A bulk donor with Rashba coupling, in a Zeeman field

In effective atomic units, H = ½p² + 0.6(σ_xp_y − σ_yp_x) − 0.05σ_z − 1/r, with Pauli matrices σ. Enclose E, the lowest level with J_z = L_z + σ_z/2 = 1/2 and even parity in z, in the 3D continuum.

Bounds, including intermediate ones, are rounded outwards (lower ones down, upper ones up). Gaps and percentages come from the printed numbers.

Without the attraction, H₀ has the lowest band ½p² − √((0.6p_y)² + (0.6p_x)² + 0.05²). At its minimum the spin makes an angle with the field whose cosine is 5/36, and the energy is E₀ = −0.6²/2 − 0.05²/0.72 ≈ −0.18347.

Absorbing the coupling into a matrix gauge field costs at most (0.36 + 0.36)/2, so the diamagnetic inequality gives E ≥ −0.5 − 0.36 − 0.05 = −0.91. Giving 0.31p² to the attraction puts its lowest level in this sector, n = 1, at −0.5/0.62. Then the band of H₀ − 0.31p² starts at −0.6²/0.76 − 0.38·0.05²/0.72 ≥ −0.4751. Together, E ≥ −1.2816. From above, the trial function e^(−λr) with nℓ, m, spin = 1s, 0, ↑ has ⟨H⟩ = 0.5λ² − λ − 0.05, and λ = 1 gives E ≤ −0.55.

To prove E ≥ ε, show that H − ε has no negative eigenvalue. For a share t of the kinetic energy, write H − ε = [t(p² + λ²)/2 − 1/r] + W. The bracket is diagonal in the Sturmians, which are Coulomb functions with the common exponent λ and ⟨1/r⟩ = 1. Its entries are tλn − 1, with n = radial nodes + ℓ + 1, so only the first few are negative. If W ≥ 0, then W ≥ WP(PWP)⁻¹PW for any projector P (Aronszajn), and with P on a few Sturmians that leaves a finite matrix. For one function φ, with w = ⟨s, Wφ⟩ on each Sturmian s, the determinant changes sign, so that one negative eigenvalue is lifted, if ⟨φ, Wφ⟩ + Σw²/(tλn − 1) < 0. Sturmians left out of a table have w = 0.

Take t = 0.58, λ = 1.3 and ε = −0.93. Then the band of H₀ − 0.29p² starts at −0.6²/0.84 − 0.42·0.05²/0.72 ≥ −0.43003. That is at least ε + tλ²/2 = −0.4399, so W ≥ 0. For the single Sturmian φ with nℓ, m, spin = 1s, 0, ↑,
  Wφ = [0.546/r + 0.085 + 0.6(σ_xp_y − σ_yp_x) − 0.05σ_z]φ.
The table has each operator's element between s and φ at λ = 1. By scaling, w is their sum with the weights 0.085/1.3 ≈ 0.065385, 0.6 and −0.05/1.3 ≈ −0.038462, plus 0.546 for s = φ.
s (nℓ, m, spin) | overlap | σ_xp_y − σ_yp_x | σ_z | w | tλn − 1 | w²/(tλn − 1)
1s, 0, ↑ | 1 | 0 | 1 | 0.5729 | −0.246 | −1.334
2s, 0, ↑ | −√2/2 | 0 | −√2/2 | −0.01904 | 0.508 | 7.1e-4
2p, 1, ↓ | 0 | −1 | 0 | −0.6000 | 0.508 | 0.7087
The last column and ⟨φ, Wφ⟩ = 0.5729 add up to −0.052 < 0. That lifts the bracket's only negative entry, so E ≥ −0.93.

A mixture φ = Σ c·s does better, at t = 0.52, λ = 1.3 and ε = −0.829. Then the band of H₀ − 0.26p² starts at −0.6²/0.96 − 0.48·0.05²/0.72 = −113/300. That covers ε + tλ²/2 = −0.3896. With ⟨X⟩ for ⟨s, Xφ⟩ at λ = 1.3,
  w = ⟨s, Wφ⟩ = 0.624·n·c − 0.016⟨1⟩ + 0.6⟨σ_xp_y − σ_yp_x⟩ − 0.05⟨σ_z⟩.
s (nℓ, m, spin) | c | ⟨1⟩ | ⟨σ_xp_y − σ_yp_x⟩ | ⟨σ_z⟩ | w | tλn − 1 | w²/(tλn − 1)
1s, 0, ↑ | 15 | 11.54 | −6.000 | 11.54 | 4.998 | −0.324 | −77.10
2s, 0, ↑ | 0 | −7.217 | 0 | −7.217 | 0.4763 | 0.352 | 0.6445
2p, 1, ↓ | 6 | 9.2308 | −16.394 | −9.2308 | −2.035 | 0.352 | 11.76
3s, 0, ↑ | −1 | −2.308 | 3.464 | −2.308 | 0.3587 | 1.028 | 0.13
3p, 1, ↓ | 0 | −4.615 | 0 | 4.615 | −0.1569 | 1.028 | 0.024
3d, 0, ↑ | 1 | 2.308 | −4.899 | 2.308 | −1.220 | 1.028 | 1.448
4s, 0, ↑ | 0 | 1.3323 | 0 | 1.3323 | −0.08793 | 1.704 | 0.0045
4p, 1, ↓ | 0 | 0 | 2.084 | 0 | 1.250 | 1.704 | 0.9170
4d, 0, ↑ | 0 | −0.9421 | 0 | −0.9421 | 0.06218 | 1.704 | 0.0023
4f, 1, ↓ | 0 | 0 | −1.897 | 0 | −1.138 | 1.704 | 0.7600
Here Σ cw = 61.18 and the last column sums to −61.41. Their total is negative, so E ≥ −0.829.

Now P takes all Sturmians with n ≤ N. The upper bound is Rayleigh–Ritz's in the same shells, with its own λ, and both are checked in interval arithmetic.
N | functions | λ | t | lower | upper | gap/binding | seconds, given λ
1 | 1 | 1.4 | 0.54 | −0.93 | −0.55 | 0.60 | 0.009
2 | 3 | 1.3 | 0.53 | −0.833 | −0.798 | 0.055 | 0.009
3 | 6 | 1.3 | 0.52 | −0.8222 | −0.8178 | 0.0069 | 0.009
5 | 15 | 1.3 | 0.52 | −0.8208870 | −0.820851 | 5.6e-5 | 0.009
7 | 28 | 1.3 | 0.52 | −0.82087772 | −0.82087749 | 3.6e-7 | 0.01
With E₀ = −1321/7200, the binding energy obeys 0.63740526 ≤ E₀ − E ≤ 0.63740550, and relative gaps use its lower end. The earlier lower bounds fall short of the best upper one by 14% (diamagnetic inequality), 72% (shared kinetic energy), 17% (one-function projection) and 1.3% (mixture).

Perturbation theory from −1/2 adds −0.05 at first order, and −0.36 (ℓ = 1) at second order. Its total, −0.9100, is below the best lower bound by 14% of the binding energy.

Keeping only the lowest angular momenta, at N = 5 and the same λ, with t searched afresh:
max ℓ | its weight in ψ at N = 7 (uncertified) | lower | upper
0 | 0.7467 | −0.920 | −0.54
1 | 0.2362 | −0.8296 | −0.805
2 | 0.0153 | −0.82181 | −0.8190
3 | 0.0017 | −0.820941 | −0.82073

The best Ritz function's moments (uncertified), with the first trial's in brackets, are ⟨1/r⟩ ≈ 1.09 (1.00), ⟨r⟩ ≈ 1.35 (1.50), ⟨σ_xp_y − σ_yp_x⟩ ≈ −0.836 (0) and ⟨σ_z⟩ ≈ 0.524 (1.00).

Other levels, bounded the same way:
sector | level | lower | upper | level − E ≥ | ≤
J_z = −1/2, even in z | 1 | −0.77535 | −0.77534 | 0.04552 | 0.04554
J_z = 3/2, even in z | 1 | −0.45357 | −0.45354 | 0.36730 | 0.36734
J_z = −3/2, even in z | 1 | −0.44031 | −0.44027 | 0.38056 | 0.38061

Varying the Zeeman field:
Zeeman field | E₀ | binding at least | at most
0 | −0.18 | 0.61631 | 0.61632
0.025 | −0.1809 | 0.62730 | 0.62731
0.05 | −0.1835 | 0.63740 | 0.63741
0.1 | −349/1800 | 0.65470 | 0.65471
0.2 | −53/225 | 0.67631 | 0.67632